Counting the levels of NaLi¹³⁺ under −50/9 at R = 1.2

An electron in ℝ³ has H = −½Δ − 11/r_A − 3/r_B in atomic units, with A and B fixed 1.2 apart. How many states, not counting spin, lie below E = −50/9?

Intervals for energies are rounded outwards (lower ends down, upper ends up). The percentage comes from the printed numbers.

The united atom, of charge 14, has n < 21/5 there, or 1 + 4 + 9 + 16 = 30 states. The classical phase space holds 22.3. None of this is a proof.

With ξ = (r_A+r_B)/1.2, η = (r_B−r_A)/1.2 and axial angular momentum ±m, 2r_Ar_B(H + 50/9) splits into
X = −∂(ξ²−1)∂ + m²/(ξ²−1) + 4(ξ²−1) − 16.8ξ and Y = −∂(1−η²)∂ + m²/(1−η²) + 4(1−η²) − 9.6η.
Its positive prefactor keeps the number of negative directions, so each pair of eigenvalues with αᵢ + βⱼ < 0 is one level under −50/9, whose united-atom name has l = j+m and n = i+l+1. On Laguerre and Legendre series X and Y are diagonal plus squares. Dropping all squares gives αᵢ ≥ 4(2i+m+1) − m²/4 − 30.24 and βⱼ ≥ l(l+1) − 9.6. Keeping the squares among the first N and L coefficients raises these floors, and setting the other coefficients to zero gives ceilings. That brackets the number of levels at each m:
N | L | m=0 | m=1 | m=2 | m≥3 | states | time
0 | 0 | 0–20 | 0–14 | 0–8 | 0–4 | 0–72 | 1 ms
2 | 3 | 5–16 | 4–8 | 2–3 | 0–1 | 17–40 | 5 ms
3 | 5 | 8–9 | 5 | 2 | 0 | 22–23 | 5 ms
4 | 7 | 8 | 5 | 2 | 0 | 22 | 10 ms

Here are the eigenvalues, each certified to a unit in its last place, and the last β with which each α has a negative sum. All of them grow with m, so the first empty m ends the list.
m = 0: α = −18.3, −12.4, −3.6, 7.9, …; β = −4.4, 4.7, 10.0, 14.9, 22.6, …. −18.3 pairs up to 14.9 (1sσ to 4fσ); −12.4 pairs up to 10.0 (2sσ to 4dσ); −3.6 pairs up to −4.4 (3sσ).
m = 1: α = −17.3, −9.1, 1.3, …; β = 1.0, 8.8, 14.9, 22.6, …. −17.3 pairs up to 14.9 (2pπ to 4fπ); −9.1 pairs up to 8.8 (3pπ, 4dπ).
m = 2: α = −15.7, −5.8, …; β = 7.1, 14.7, 22.7, …. −15.7 pairs up to 14.7 (3dδ, 4fδ).
m = 3: α = −13.8, …; β = 14.1, …. No sum is negative.
That makes exactly 8 + 2×(5 + 2) = 22 states.

Compared with the united atom, 4sσ, 4pσ, 4pπ, 4dδ and 4fφ have risen above −50/9. The last level in is 4dπ, in [−5.627, −5.626], and the first out is 4fφ, in [−5.483, −5.482]. Phase space was 1.4% too high.

At R = 2.4, X's last terms become 16(ξ²−1) − 33.6ξ, and Y's 16(1−η²) − 19.2η.
m = 0: α = −29.7, −17.5, −1.1, 18.6, …; β = −9.9, 7.1, 19.4, 23.3, 30.2, …. −29.7 pairs up to 23.3 (1sσ to 4fσ); −17.5 pairs up to 7.1 (2sσ, 3pσ); −1.1 pairs up to −9.9 (3sσ).
m = 1: α = −25.0, −10.3, 7.9, …; β = −0.5, 14.6, 24.2, 30.4, …. −25.0 pairs up to 24.2 (2pπ to 4fπ); −10.3 pairs up to −0.5 (3pπ).
m = 2: α = −19.9, −3.1, …; β = 9.2, 22.4, …. −19.9 pairs up to 9.2 (3dδ).
m = 3: α = −14.5, …; β = 19.2, …. No sum is negative.
That makes exactly 7 + 2×(4 + 1) = 17 states. From R = 1.2, the list loses 4fδ, 4dπ and 4dσ.

At R = 4.8, X's last terms become 64(ξ²−1) − 67.2ξ, and Y's 64(1−η²) − 38.4η.
m = 0: α = −54.8, −27.0, 5.0, 40.7, …; β = −21.1, 11.8, 40.5, 50.5, 63.1, …. −54.8 pairs up to 50.5 (1sσ to 4fσ); −27.0 pairs up to 11.8 (2sσ, 3pσ); 5.0 pairs up to −21.1 (3sσ).
m = 1: α = −42.1, −12.0, 22.0, …; β = −3.6, 27.3, 53.4, …. −42.1 pairs up to 27.3 (2pπ, 3dπ); −12.0 pairs up to −3.6 (3pπ).
m = 2: α = −29.2, 3.1, …; β = 13.9, 42.7, …. −29.2 pairs up to 13.9 (3dδ).
m = 3: α = −16.1, …; β = 31.5, …. No sum is negative.
That makes exactly 7 + 2×(3 + 1) = 15 states. From R = 1.2, the list loses 4fδ, 4fπ, 4dπ and 4dσ.